37 spin-polarized electrons in a three-dimensional parabolic dot

N = 37 spin-polarized electrons have H = Σ½(pᵢ² + rᵢ²) + ΣV(rᵢⱼ) on ℝ³, in oscillator units, with V = 1/r for each of 666 pair distances r. This is Hooke's atom with ω = 1 in atomic units. E is the ground-state energy.

Bounds are rounded outwards (lower ones down, upper ones up). Gaps come from the printed numbers.

Filling shells gives 1 × 1.5 + 3 × 2.5 + 6 × 3.5 + 10 × 4.5 + 15 × 5.5 + 2 × 6.5 = 170.5 for V = 0, of which 169 is internal. Keeping fractions x of the internal kinetic energy and y of the trap leaves 169√(xy).

Tangent: convexity in r² gives 1/r ≥ 3/(2 × 3.9) − r²/(2 × 3.9³). Over 666 pairs that uses 37 × 1/3.9³ = 0.62375 of the trap, so E ≥ 1.5 + 169√0.37625 + 999/3.9, at least 361.31.

Pairs: give them 0.05 of the kinetic energy and 0.64 of the trap, as 0.1p²/37 + 0.64r²/74 + 1/r each. Its levels are certified to be at least 0.3967 in odd states. So E ≥ 1.5 + 169√(0.95 × 0.36) + 666 × 0.3967 ≥ 364.53. Giving them everything, as Hall and Post do, yields 339.76.

Onsager: centre a countercharge 37 on the centre of mass, ρ = 0, filling a ball of radius 3.8. Its potential is at least 55.5(1 − ρ²/43.32)/3.8, and its self-energy is 821.4/3.8. Spreading each electron in a ball of radius 3.8/∛37 costs at most 0.9∛37/3.8. As field energy is positive, ΣV + 0.67430 × ½Σρᵢ² ≥ 1 × (324.237 − 29.201) up to rounding, so E ≥ 1.5 + 169√0.32570 + 295.036, at least 392.98.

From above, average the C(21, 2) determinants of least quanta at internal frequency Ω. By relative quanta q, with 1/r in units of √(Ω/2π):
q | pairs | ⟨1/r⟩ | product
1 | 52197/256 | 4/3 | 271.859
3 | 15995/64 | 1 | 249.922
5 | 20279/128 | 5/6 | 132.025
7 | 3267/64 | 35/48 | 37.222
9 | 693/256 | 21/32 | 1.776
The sum is 692.804, so the energy is 1.5 + 84.5(Ω + 1/Ω) + 276.389√Ω, and Ω = 0.56 gives E ≤ 406.55.

Relative to the shift 406.55 − 170.5, the gaps are 19% for the tangent, 18% for pairs and 5.7% for Onsager, so 392.98 ≤ E ≤ 406.55.

For other N:
N | free | tangent point | tangent bound | radius | Onsager | Ω | upper
18 | 66 | 3.3 | 116.61 | 3.2 | 122.65 | 0.66 | 128.08
36 | 164 | 3.9 | 345.69 | 3.8 | 375.59 | 0.56 | 388.64
38 | 177 | 3.95 | 377.13 | 3.85 | 410.63 | 0.56 | 424.72
74 | 429 | 4.7 | 1092.64 | 4.6 | 1221.42 | 0.47 | 1253.82